Proving Temple's hypothesis for ¹Σg⁺, ³Σu⁺ and ¹Σu⁺ in Be₂Li⁹⁺ (line, R = 0.5 bohr)

Two electrons move in the continuum around fixed nuclei: Be(1), Li and Be(2) lie on a line in that order, with spacing R, where R = 0.5. In atomic units Ĥ = h₁ + h₂ + 1/r₁₂, with h = −∇²/2 − 4/r_Be(1) − 3/r_Li − 4/r_Be(2). Energies omit the nuclear repulsion, 2·12/0.5 + 16/1 = 64. The point group is D∞h, of whose rotations about the z axis only multiples of 45° are used to sort the states. In each of the sectors ¹Σg⁺ (totally symmetric), ³Σu⁺ (transforming like z) and ¹Σu⁺, the levels are E₀ ≤ E₁ ≤ …, with each multiplet counted once. How much repulsion must a bound on E₁ keep for Temple's inequality to bound E₀?

Bounds are rounded outwards (lower ones and ρ down, upper ones up). Gaps and widths come from the printed numbers, and the gaps are rounded up.

For a normalized ψ of K symmetrized correlated Gaussians, λ = ⟨Ĥ⟩ is an upper bound and r = (Ĥ − λ)ψ is the residual. If λ < ρ ≤ E₁, then (Ĥ − E₀)(Ĥ − ρ) ≥ 0, which gives Temple's E₀ ≥ λ − ‖r‖²/(ρ − λ). Even with half its kinetic energy, h is certified to stay above −29. So with T the electrons' kinetic energy and any s > 0, Ĥ + c ≥ (T + s)/2 for c = 58 + s/2. Dividing the product by Ĥ + c discounts the residual's short wavelengths, and gives the weighted bound E₀ ≥ λ − μ(ρ + c)/(ρ − λ) for a certified μ ≥ 2⟨r|(T + s)⁻¹|r⟩. Both norms are rounded up far enough to cover the rounding of λ.

The states of h below −4.7 are counted by the eigenvalues above 1 of its Birman–Schwinger kernel. Expanding that in 1518 Sturmians, with a bound on the rest, shows that eigenvalue number 15 is at most 0.95, so there are only 14: 4×σg + 2×σu + 2×πu + πg + δg. Gaussian orbitals |i⟩ approximate those, and 3×σg + 2×σu + πg + 2×πu + δg more, marked °, allow for correlation. Bounds on their residuals prove h ≥ Σ eᵢ|i⟩⟨i| − 4.7(1 − P), where P projects on all 27. These are the main ones used below, with their radius about the centre of charge, their mean inverse distance from each kind of centre (which shows where they sit) and their e:

orbital | √⟨r²⟩ | ⟨1/r_Be(1)⟩ | ⟨1/r_Li⟩ | e
1σg | 0.454 | 2.37 | 3.32 | −20.730
1σu | 0.600 | 2.84 | 1.97 | −16.768
2σg | 0.716 | 2.13 | 2.55 | −10.664
3σg | 1.1 | 1.21 | 1.23 | −7.845
2σu | 1.3 | 1.08 | 0.98 | −6.567
4σg | 1.6 | 0.88 | 1.02 | −5.004
4σu° | 1.1 | 2.37 | 1.47 | −2.268
6σg° | 1.2 | 1.90 | 3.09 | −1.082

Without repulsion a configuration has its bare energy, the sum of its e. A state with an electron outside P is only known to lie above −20.730 − 4.7 = −25.430, a ceiling on every bound from these orbitals. Bazley's projection restores part of the repulsion: by Cauchy–Schwarz, 1/r₁₂ is at least the operator that is (Q r₁₂ Q)⁻¹ on a set Q of configurations and 0 elsewhere, so that replacement lowers every level. A bound is set either by an eigenvalue of the matrix inside Q or by something left outside. Q starts from the lowest two configurations. Each later step adds the lowest one outside if that holds the bound down, and otherwise the one that gains most at that step. The first few give a certificate: with their bare energies D on a diagonal and a rounded matrix M ≥ Q r₁₂ Q, completing squares in D + M⁻¹ − x leaves as many negative ones as there are eigenvalues below x. That is done with the exact M⁻¹ and shown rounded, without terms under 0.0005, and rounding M and x can leave it a little below the table's row for the same configurations. The conclusions use each table's last row, and not these short certificates. Each table also shows how far below λ the two bounds on E₀ fall with that ρ, rounded up.

¹Σg⁺ has 7·8/2 (σg⊗σg) + 4·5/2 (σu⊗σu) + 4·5/2 (πu⊗πu) + 2·3/2 (πg⊗πg) + 2·3/2 (δg⊗δg) = 54 configurations. With K = 256 (32 s), λ = −39.2943238, ‖r‖² = 1.21, s = 10, c = 63 and μ = 5.34×10⁻⁶.

added to Q | its bare energy | ρ set by | ρ | ρ − λ | Temple gap | weighted gap
nothing |  | (1σu)² | −33.54 | 5.7543238 | 0.211 | 0.0000274
(1σg)² | −20.730 − 20.730 = −41.460 | (1σu)² | −33.54 | 5.7543238 | 0.211 | 0.0000274
(1σu)² | −16.768 − 16.768 = −33.536 | Q's matrix | −32.10 | 7.1943238 | 0.169 | 0.0000230
(2σg)² | −10.664 − 10.664 = −21.328 | Q's matrix | −32.03 | 7.2643238 | 0.167 | 0.0000228
1σg 2σg | −20.730 − 10.664 = −31.394 | Q's matrix | −32.00 | 7.2943238 | 0.166 | 0.0000227
1σu 2σu | −16.768 − 6.567 = −23.335 | Q's matrix | −31.98 | 7.3143238 | 0.166 | 0.0000227
1σu 4σu° | −16.768 − 2.268 = −19.036 | Q's matrix | −31.95 | 7.3443238 | 0.165 | 0.0000226
all 54 |  | Q's matrix | −31.80 | 7.4943238 | 0.162 | 0.0000223

Dropping the repulsion already gives ρ > λ. For the first three, with x = −32.026:

rows of M | rows of M⁻¹, to four decimals | diagonal of D + M⁻¹ − x
0.583  −0.169  −0.031 | 1.8530  0.4481  0.1470 | −7.5810
−0.169  0.753  −0.165 | 0.4481  1.4923  0.2910 | −0.0177
−0.031  −0.165  0.894 | 0.1470  0.2910  1.1774 | 11.8754

The quadratic form is about 11.875(v₃ + 0.012v₁ + 0.025v₂)² − 7.583(v₁ − 0.059v₂)² + 0.0013v₂². Outside Q nothing is below 1σg 2σg at −31.394, so E₁ ≥ −32.026.

³Σu⁺ has 7·4 (σg⊗σu) + 4·2 (πu⊗πg) = 36 configurations. With K = 256 (35 s), λ = −36.1806272, ‖r‖² = 1.19, s = 10, c = 63 and μ = 3.15×10⁻⁶.

added to Q | its bare energy | ρ set by | ρ | ρ − λ | Temple gap | weighted gap
nothing |  | 1σu 2σg | −27.432 | 8.7486272 | 0.137 | 0.0000129
1σg 1σu | −20.730 − 16.768 = −37.498 | 1σu 2σg | −27.432 | 8.7486272 | 0.137 | 0.0000129
1σu 2σg | −16.768 − 10.664 = −27.432 | 1σg 2σu | −27.297 | 8.8836272 | 0.134 | 0.0000127
1σg 2σu | −20.730 − 6.567 = −27.297 | Q's matrix | −26.539 | 9.6416272 | 0.124 | 0.0000120
1σg 4σu° | −20.730 − 2.268 = −22.998 | Q's matrix | −26.499 | 9.6816272 | 0.123 | 0.0000119
1σu 4σg | −16.768 − 5.004 = −21.772 | Q's matrix | −26.480 | 9.7006272 | 0.123 | 0.0000119
1σu 6σg° | −16.768 − 1.082 = −17.850 | Q's matrix | −26.467 | 9.7136272 | 0.123 | 0.0000119
all 36 |  | Q's matrix | −26.438 | 9.7426272 | 0.123 | 0.0000119

Dropping the repulsion already gives ρ > λ. For the first three, with x = −26.54:

rows of M | rows of M⁻¹, to four decimals | diagonal of D + M⁻¹ − x
0.854  −0.229  −0.103 | 1.2561  0.2820  0.0785 | −9.7019
−0.229  0.994  0.093 | 0.2820  1.0761  −0.0541 | 0.1841
−0.103  0.093  1.314 | 0.0785  −0.0541  0.7710 | 0.0140

The quadratic form is about −9.702(v₁ − 0.029v₂ − 0.008v₃)² + 0.192(v₂ − 0.269v₃)² + 0.0007v₃². Outside Q nothing is below the ceiling at −25.430, so E₁ ≥ −26.54, against the table's −26.539.

¹Σu⁺ has 7·4 (σg⊗σu) + 4·2 (πu⊗πg) = 36 configurations. With K = 256 (35 s), λ = −35.0397280, ‖r‖² = 1.35, s = 10, c = 63 and μ = 4.41×10⁻⁶.

added to Q | its bare energy | ρ set by | ρ | ρ − λ | Temple gap | weighted gap
nothing |  | 1σu 2σg | −27.432 | 7.6077280 | 0.178 | 0.0000207
1σg 1σu | −20.730 − 16.768 = −37.498 | 1σu 2σg | −27.432 | 7.6077280 | 0.178 | 0.0000207
1σu 2σg | −16.768 − 10.664 = −27.432 | 1σg 2σu | −27.297 | 7.7427280 | 0.175 | 0.0000204
1σg 2σu | −20.730 − 6.567 = −27.297 | Q's matrix | −26.519 | 8.5207280 | 0.159 | 0.0000189
1σg 4σu° | −20.730 − 2.268 = −22.998 | Q's matrix | −26.466 | 8.5737280 | 0.158 | 0.0000188
1σu 4σg | −16.768 − 5.004 = −21.772 | Q's matrix | −26.450 | 8.5897280 | 0.158 | 0.0000188
1σu 3σg | −16.768 − 7.845 = −24.613 | Q's matrix | −26.438 | 8.6017280 | 0.157 | 0.0000188
all 36 |  | Q's matrix | −26.382 | 8.6577280 | 0.156 | 0.0000187

Dropping the repulsion already gives ρ > λ. For the first three, with x = −26.52:

rows of M | rows of M⁻¹, to four decimals | diagonal of D + M⁻¹ − x
0.517  −0.094  −0.128 | 2.0240  0.2550  0.1753 | −8.9540
−0.094  0.665  0.118 | 0.2550  1.5604  −0.1160 | 0.6484
−0.128  0.118  1.306 | 0.1753  −0.1160  0.7934 | 0.0164

The quadratic form is about −8.954(v₁ − 0.028v₂ − 0.020v₃)² + 0.656(v₂ − 0.169v₃)² + 0.0010v₃². Outside Q nothing is below the ceiling at −25.430, so E₁ ≥ −26.52, against the table's −26.519.

Below, E₀ is enclosed by λ and the smallest gap. Separate Ritz calculations bound E₁ from above. The width of E₀'s enclosure is given relative to the ionization energy (the ion's ground energy, from a separate trial function, less this level's upper bound: −20.729 + 39.294 = 18.565 for ¹Σg⁺, −20.729 + 36.180 = 15.451 for ³Σu⁺, −20.729 + 35.039 = 14.310 for ¹Σu⁺).

sector | leading configurations of E₀ → E₁ (uncertified) | E₀ | width | E₁ | E₁ − E₀
¹Σg⁺ | (1σg)² (99%) → (1σu)² (93%) | [−39.2943461, −39.2943238] | 0.00012% | [−31.8, −31.678] | [7.494, 7.617]
³Σu⁺ | 1σg 1σu (over 99%) → 1σg 2σu (98%) | [−36.1806391, −36.1806272] | 0.000077% | [−26.438, −26.411] | [9.742, 9.770]
¹Σu⁺ | 1σg 1σu (99%) → 1σg 2σu (97%) | [−35.0397467, −35.0397280] | 0.00013% | [−26.382, −26.322] | [8.657, 8.718]

The second Ritz value of ψ's Gaussians, −26.309 in ³Σu⁺ and −26.261 in ¹Σu⁺, is above E₁ and would be a false ρ. The lowest triplet is ³Σu⁺, as the same methods give ³Σg⁺ ≥ −29.973, ³Πu ≥ −29.493, ³Πg ≥ −26.480 and at least −25.559 in every other sector.